Testing the textbook uncertainty estimate for a Coulomb-plus-quadratic potential in three dimensions

(a) A particle in three dimensions has H = −∇² + V with V = r²/4 − 1/r (ħ²/2m = 1). E₀ is its lowest energy with angular momentum ℓ = 2. The kinetic energy here is at least (49/4)/⟨r²⟩. Let C be the minimum over s > 0 of F = 49/(4s²) + V(s). Prove or refute the claim E₀ ≥ C.
(b) As in (a), with V = r²/4 − 4/r.

Bounds, including those on C, are rounded outwards (lower ones down, upper ones up). Gaps and percentages come from the rounded numbers as printed.

(a) Writing ψ = r²Yf(r), with Y a spherical harmonic, makes f a radial function in 7 dimensions, with ∇²f = f″ + 6f′/r and weight r⁶.

Jensen's inequality would settle it if V were convex in r², but −1/r is concave in it. Here F = s²/4 − 1/s + 49/(4s²), and
  s²(F − 623/200) = s⁴/4 − 623s²/200 − s + 49/4 = (1/4)(s² − 33/5)² + (37/200)(s − 100/37)² + 8/925 ≥ 0
while F(5/2) = 25/16 − 2/5 + 49/25 = 1249/400 = 3.1225. So C is at most that, and at least 623/200 = 3.115.

The state f = e^(−a²r²/2) has ⟨rⁿ⁺²⟩/⟨rⁿ⟩ = (n + 7)/(2a²) and ⟨r⟩ = 16/(5√π·a), and kinetic energy 7a²/2. So ⟨H⟩ = 7a²/2 + 7/(8a²) − 16a/(15√π), which has a minimum near a = 0.730, and a = 3/4 gives E₀ ≤ 63/32 + 14/9 − 4/(5√π) < 3.0730. That is less than C, so the claim is false.

A valid lower bound. For real W(r), integrating ‖f′ + Wf‖² by parts gives H = A†A + U, with A = d/dr + W and U = V + div W − W², where div W = W′ + 6W/r (it is enough to treat f that vanish near r = 0). As A†A ≥ 0, E₀ ≥ inf U, and a number lies under U if the difference can be written with no negative term. With W = br + a, U = (1/4 − b²)r² − 2abr + 7b − a² + (6a − 1)/r, and inf U is largest near a = 0.167 and b = 0.469. For W = 7r/15 + 1/6,
  div W = 49/15 + 1/r and W² = 49r²/225 + 7r/45 + 1/36
  U = 29r²/900 − 7r/45 + 583/180
  U − 61/20 = 29r²/900 − 7r/45 + 17/90 = (29/900)(r − 70/29)² + 1/870 ≥ 0
so E₀ ≥ 61/20 = 3.05.

So 3.0500 ≤ E₀ ≤ 3.0730, a gap of 1.2% of the kinetic energy (1.86). Numerically (uncertified) E₀ ≈ 3.06659. On the same scale the lower bound misses it by 0.89%, and the upper by 0.34%. C ≈ 3.11679 lies above the numerical E₀ by 2.7% of that scale.

(b) Jensen's inequality would settle it if V were convex in r², but −4/r is concave in it. Here F = s²/4 − 4/s + 49/(4s²), and
  s²(F − 379/200) = s⁴/4 − 379s²/200 − 4s + 49/4 = (1/4)(s² − 11/2)² + (64/75)(s − 75/32)² + s²/600 ≥ 0
while F(7/3) = 49/36 − 12/7 + 9/4 = 239/126 < 1.897. So C is at most that, and at least 379/200 = 1.895.

The state f = e^(−a²r²/2) has ⟨rⁿ⁺²⟩/⟨rⁿ⟩ = (n + 7)/(2a²) and ⟨r⟩ = 16/(5√π·a), and kinetic energy 7a²/2. So ⟨H⟩ = 7a²/2 + 7/(8a²) − 64a/(15√π), which has a minimum near a = 0.812, and a = 4/5 gives E₀ ≤ 56/25 + 175/128 − 256/(75√π) < 1.682. That is less than C, so the claim is false.

A valid lower bound. With W = br + a, U = (1/4 − b²)r² − 2abr + 7b − a² + (6a − 4)/r, and inf U is largest near a = 0.667 and b = 0.375. For W = 3r/8 + 2/3,
  div W = 21/8 + 4/r and W² = 9r²/64 + r/2 + 4/9
  U = 7r²/64 − r/2 + 157/72
  U − 811/504 = 7r²/64 − r/2 + 4/7 = (7/64)(r − 16/7)² ≥ 0
so E₀ ≥ 811/504 > 1.609.

So 1.609 ≤ E₀ ≤ 1.682, a gap of 3.1% of the kinetic energy (2.33). Numerically (uncertified) E₀ ≈ 1.6583. On the same scale the lower bound misses it by 2.1%, and the upper by 1.0%. C ≈ 1.8967 lies above the numerical E₀ by 10% of that scale.